Two-dimensional Li₂⁵⁺ at a bond length of 0.06: a lower bound from the local energy, built term by term

An electron moves in the xz plane around two fixed nuclei on the z axis: A, of charge 3, at z = −0.03, and B, of charge 3, at z = 0.03. Its distances are a from A and b from B. E is the ground-state energy. In atomic units, without the constant Coulomb energy between A and B,
  H = −∇²/2 + V, with V = −3/a − 3/b.
A large variational calculation gives E ≈ −59.5703 (computed), and the continuum starts at 0. The task is to prove a lower bound without a basis set.

Use the elliptic coordinates λ = 50(a + b)/3 and μ = 50(a − b)/3, and let p = λ² − μ², so that λ ≥ 1, −1 ≤ μ ≤ 1 and V = −200λ/p. The lowest state is unique and has no nodes, so it is a function of λ and μ that is even in μ. With Δ = ∇²,
  |∇λ|² = 10000(λ² − 1)/(9p), |∇μ|² = 10000(1 − μ²)/(9p), ∇λ·∇μ = 0, Δλ = 10000λ/(9p), Δμ = −10000μ/(9p).

The local energy of φ = exp(−S) is
  W = Hφ/φ = V + ΔS/2 − |∇S|²/2.
For any state ψ of this form, integration by parts gives ⟨ψ|H − W|ψ⟩ = ∫|∇ψ − ψ∇φ/φ|²/2 ≥ 0, so E ≥ inf W (Barta's inequality). Here S must be finite inside the region. It may have cusps, but no kink across a line, which would add a delta function to W. W is concave in the coefficients of S, so optimizing them is a convex problem with one constraint for each configuration, and only a few constraints are active. Adding a multiple of f to S changes W at the rate Δf/2 − ∇S·∇f. It can raise the best bound by at most its coefficient times the sum of these rates, weighted by the active constraints' Lagrange multipliers. Limits are for ε → 0⁺. Where W diverges, the constraint is that its leading coefficient is not negative, and the rates are those of that coefficient. The rates use the printed coefficients. Multipliers and optimized values are only computed. The multipliers add up to 1, apart from those where W diverges, and negligible ones are left out. “Proved” means that W ≥ the bound, with its denominators cleared, was verified rigorously for all configurations by Bernstein subdivision. Proved bounds are rounded down, and the gaps and their percentages come from the bounds and E as printed.

Start with S = αλ, for which
  W = −5000α²(λ² − 1)/(9p) + 200(25α − 9)λ/(9p).
With α = 0.36, E ≥ −72 is proved, which leaves a gap of 12 to the computed E.
At the optimum, the active constraints are:
  (1) λ = 6, μ = 1 (on the axis, 0.15 from B): W = −5000α²/9 + 2000α/21 − 240/7, multiplier 1
  (2) λ = 1 + ε, μ = 1 (at B): εW → 2500α/9 − 100, multiplier 1.1

Each new term comes from a scan of simple ones, with constants sized from the variational wave function. Every candidate in turn is added, with all the coefficients roughly optimized, and one is picked by how much of the gap it closes, with a penalty for a long Δf. The other candidates shown are sampled afterwards, favouring those that gain, but leaving out any that beat it or nearly tie. Pairs of the candidates shown are tried too, though some may be skipped. A pair is kept only if it looks clearly better than those tried that include the term picked and have no tiny coefficient. The search also tries dropping a term that it added earlier, or changing any constant in it. These tries are reported only when they are adopted.

Round 1. About 30 candidates are tried for a term βf, including these:
  f = ln(λ), Δf = 10000/(9λ²p).
  f = ln(4 + μ) + ln(4 − μ), Δf = 20000(31μ² − 16)/(9(λ² − μ²)(μ² − 16)²).
  f = 1/(4 + μ) + 1/(4 − μ), Δf = (10000μ/(4 + μ)² + 20000(1 − μ²)/(4 + μ)³ − 10000μ/(4 − μ)² + 20000(1 − μ²)/(4 − μ)³)/(9p).
  f = ln(2 + μ) + ln(2 − μ), Δf = 20000(7μ² − 4)/(9(λ² − μ²)(μ² − 4)²).
  f = μ², Δf = 20000(1 − 2μ²)/(9p).
With all the coefficients optimized again:
  f | rates at (1), (2) | weighted sum | best β | bound
  ln(λ) | −66, 280 | 240 | no gain (meaning under about 1% of what is left to gain)
  ln(4 + μ) + ln(4 − μ) | 2.1, 37 | 43 | 0.43 | −61.9
  1/(4 + μ) + 1/(4 − μ) | −1.1, −20 | −23 | −0.82 | −62.2
  ln(2 + μ) + ln(2 − μ) | 11, 190 | 220 | 0.094 | −62.8
  μ² | −32, −560 | −650 | −0.028 | −61.6
Keep μ², so that S = αλ + βμ².
With β = −0.028 and α = 0.32, E ≥ −61.8 is proved, which leaves a gap of 2.2.
At the optimum, the active constraints are:
  (1) λ = 2.06, μ = 0.73 (0.040 from B): multiplier 0.59
  (2) λ = 2.06, μ = 0.7 (0.041 from B): multiplier 0.41

Round 2. About 25 candidates are tried for a term γf, including these:
  f = ln(50 + λ² − μ²), Δf = (40000(λ² − μ² − λ⁴ + μ⁴)/(50 + λ² − μ²)² − 40000(1 − λ² − μ²)/(50 + λ² − μ²))/(9p).
  f = μ²/λ, Δf = 10000(2/λ − 2μ²/λ³ − 3μ²/λ)/(9p).
  f = ln(1 + λ), Δf = (10000λ/(1 + λ) − 10000(λ² − 1)/(1 + λ)²)/(9p).
  f = ln(20 + λ²), Δf = (20000(2λ² − 1)/(20 + λ²) + 40000(λ² − λ⁴)/(20 + λ²)²)/(9p).
  f = μ⁶, Δf = 20000(5μ⁴ − 6μ⁶)/(3p).
  f = λ², Δf = 20000(2λ² − 1)/(9p). It makes ε²W → −20000γ²/9 at λ = 1/ε + 1, μ = 0, so γ = 0.
  f = ln(λ).
With all the coefficients optimized again:
  f | rates at (1), (2) | weighted sum | best γ | bound
  ln(50 + λ² − μ²) | 15, 15 | 15 | 0.12 | −60.10
  μ²/λ | 54, 61 | 57 | 0.0051 | −61.35
  ln(1 + λ) | −53, −52 | −53 | −0.038 | −59.71
  ln(20 + λ²) | 26, 25 | 26 | 0.072 | −59.99
  μ⁶ | 470, 450 | 460 | 0.000091 | −61.59
  ln(λ) | −120, −110 | −120 | −0.015 | −60.12
Keep ln(1 + λ), so that S = αλ + βμ² + γ ln(1 + λ).
With γ = −0.038, β = −0.0269 and α = 0.326, E ≥ −59.714 is proved, which leaves a gap of 0.14.
At the optimum, the active constraints are:
  (1) λ = 2.98, μ = 0.72 (0.068 from B): multiplier 0.9
  (2) λ = 1, μ = 0.72 (between A and B, 0.0084 from B): multiplier 0.1
Constraint (2) lies on λ = 1, where
  W = 10000β/9 − 20000β²μ²/9 + 100(50α + 25γ − 18)/(9(1 − μ²)) − 10000βμ²/(9(1 − μ²)).

Round 3. About 25 candidates are tried for a term δf, including these:
  f = λμ², Δf = 10000λ(2 − 3μ²)/(9p).
  f = μ⁴, Δf = 40000(3μ² − 4μ⁴)/(9p).
  f = 1/(2 + μ) + 1/(2 − μ), Δf = −80000(4 − 5μ² − 2μ⁴)/(9(λ² − μ²)(μ² − 4)³).
  f = ln(2 + μ) + ln(2 − μ).
  f = μ²/(1 + λ), Δf = (20000(1 − 2μ²)/(1 + λ) − 10000λμ²/(1 + λ)² + 20000μ²(λ² − 1)/(1 + λ)³)/(9p).
  f = λ². It makes ε²W → −20000δ²/9 at λ = 1/ε + 1, μ = 0, so δ = 0.
With all the coefficients optimized again:
  f | rates at (1), (2) | weighted sum | best δ | bound
  λμ² | −73, 580 | −7.7 | no gain
  μ⁴ | 130, 2300 | 350 | 0.00018 | −59.646
  1/(2 + μ) + 1/(2 − μ) | 12, 210 | 32 | 0.0018 | −59.657
  ln(2 + μ) + ln(2 − μ) | −5.1, −88 | −13 | −0.0043 | −59.653
  μ²/(1 + λ) | 13, −160 | −4.3 | no gain
Keep μ⁴, so that S = αλ + βμ² + γ ln(1 + λ) + δμ⁴.
With δ = 0.00018, γ = −0.0385, β = −0.02702 and α = 0.32593, E ≥ −59.648 is proved, which leaves a gap of 0.078.
At the optimum, the active constraints are:
  (1) λ = 2.98, μ = 1 (on the axis, 0.059 from B): multiplier 0.79
  (2) λ = 1, μ = 0.5 (between A and B, 0.015 from B): multiplier 0.15
  (3) λ = 2.96, μ = 0.52 (0.073 from B): multiplier 0.06
  (4) λ = 1 + ε, μ = 1 (at B): εW → 2500α/9 − 5000β/9 + 1250γ/9 − 10000δ/9 − 100, multiplier 0.017
Constraint (1) lies on μ = 1, where
  W = 5000γλ/(9(1 + λ)(λ² − 1)) − 5000γ/(9(1 + λ)²) − 10000(β + 2δ)/(9(λ² − 1)) + 200(25α − 9)λ/(9(λ² − 1)) − 5000(α + γ/(1 + λ))²/9.

Round 4. About 20 candidates are tried for a term ηf, including these:
  f = ln(5 + λ²), Δf = (20000(2λ² − 1)/(5 + λ²) + 40000(λ² − λ⁴)/(5 + λ²)²)/(9p).
  f = 1/(1.3 + μ) + 1/(1.3 − μ), Δf = (10000μ/(1.3 + μ)² + 20000(1 − μ²)/(1.3 + μ)³ − 10000μ/(1.3 − μ)² + 20000(1 − μ²)/(1.3 − μ)³)/(9p).
  f = μ²/(1 + μ²), Δf = 20000(1 − 5μ² + 2μ⁴)/(9(1 + μ²)³(λ² − μ²)).
  f = ln(3 + λ), Δf = (10000λ/(3 + λ) − 10000(λ² − 1)/(3 + λ)²)/(9p).
  f = λ². It makes ε²W → −20000η²/9 at λ = 1/ε + 1, μ = 0, so η = 0.
  f = ln(50 + λ² − μ²).
  f = ln(10 + λ), Δf = (10000λ/(10 + λ) − 10000(λ² − 1)/(10 + λ)²)/(9p).
With all the coefficients optimized again:
  f | rates at (1), (2), (3), (4) | weighted sum | best η | bound
  ln(5 + λ²) | −83, 250, −75, 93 | −31 | −0.0023 | −59.581
  1/(1.3 + μ) + 1/(1.3 − μ) | −770, 1900, 170, −3000 | −360 | no gain
  μ²/(1 + μ²) | −35, −76, −11, −140 | −42 | no gain
  ln(3 + λ) | −39.2, 185, −35.7, 69.4 | −4.2 | −0.020 | −59.584
  ln(50 + λ² − μ²) | 1.2, 14, −1.8, 22 | 3.3 | 0.017 | −59.593
  ln(10 + λ) | −14, 67, −13, 25 | −1.4 | −0.027 | −59.617
Keep ln(5 + λ²), so that S = αλ + βμ² + γ ln(1 + λ) + δμ⁴ + η ln(5 + λ²).
With η = −0.0023, δ = 0.00018, γ = −0.03924, β = −0.026991 and α = 0.327125, E ≥ −59.5819 is proved, which leaves a gap of 0.012.
At the optimum, the active constraints are:
  (1) λ = 2.15, μ = 0.51 (0.049 from B): multiplier 0.624
  (2) λ = 6.4, μ = 0.5 (0.18 from B): multiplier 0.32
  (3) λ = 1, μ = 0.5 (between A and B, 0.015 from B): multiplier 0.05
  (4) λ = 6, μ = 1 (on the axis, 0.15 from B): multiplier 0.005
  (5) λ = 2, μ = 1 (on the axis, 0.030 from B): multiplier 0.001
  (6) λ = 1 + ε, μ = 1 (at B): εW → 2500α/9 − 5000β/9 + 1250γ/9 − 10000δ/9 + 2500η/27 − 100, multiplier 0.22

Round 5. About 18 candidates are tried for a term ζf, including these:
  f = μ⁶.
  f = ln(1.3 + μ) + ln(1.3 − μ), Δf = 2000000(238μ² − 169)/(9(100μ² − 169)²(λ² − μ²)).
  f = 1/λ, Δf = 10000(1/λ − 2/λ³)/(9p).
  f = μ²/(1 + λ).
  f = ln(20 + λ² − μ²), Δf = (40000(λ² − μ² − λ⁴ + μ⁴)/(20 + λ² − μ²)² − 40000(1 − λ² − μ²)/(20 + λ² − μ²))/(9p).
  f = μ²/(1 + μ²).
  f = λμ².
With all the coefficients optimized again:
  f | rates at (1), (2), (3), (4), (5), (6) | weighted sum | best ζ | bound
  μ⁶ | 180, 18, 980, −95, −1100, −1700 | −210 | −0.0000021 | −59.5811
  ln(1.3 + μ) + ln(1.3 − μ) | −140, −15, −800, 46, 540, 810 | 47 | 0.0000084 | −59.5812
  1/λ | 96, 11, −740, 12, 130, −280 | −35 | −0.00034 | −59.5731
  μ²/(1 + λ) | 49, 3.8, 340, 4.0, −85, −350 | −28 | no gain
  ln(20 + λ² − μ²) | 15, −62, 33, −63, 52, 56 | 3.2 | 0.00039 | −59.5813
  μ²/(1 + μ²) | −18, −1.4, −76, −7.9, −93, −140 | −46 | −0.0000085 | −59.5812
  λμ² | 270, 25, 960, −450, −720, −280 | 160 | no gain
Keep 1/λ, so that S = αλ + βμ² + γ ln(1 + λ) + δμ⁴ + η ln(5 + λ²) + ζ/λ.
With ζ = −0.00034, η = −0.00173, δ = 0.00018, γ = −0.040033, β = −0.026987 and α = 0.327005, E ≥ −59.5732 is proved, which leaves a gap of 0.0029.

In all, S = 0.327005λ − 0.026987μ² − 0.040033 ln(1 + λ) + 0.00018μ⁴ − 0.00173 ln(5 + λ²) − 0.00034/λ
gives E ≥ −59.5732. The gap is 0.023% of the first one, and 0.0049% of the binding energy. Optimized, all the terms give −59.5731, and leaving out one that was added earlier would give:
  without μ²: −65.0
  without ln(1 + λ): −60.16
  without μ⁴: −59.637
  without ln(5 + λ²): −59.598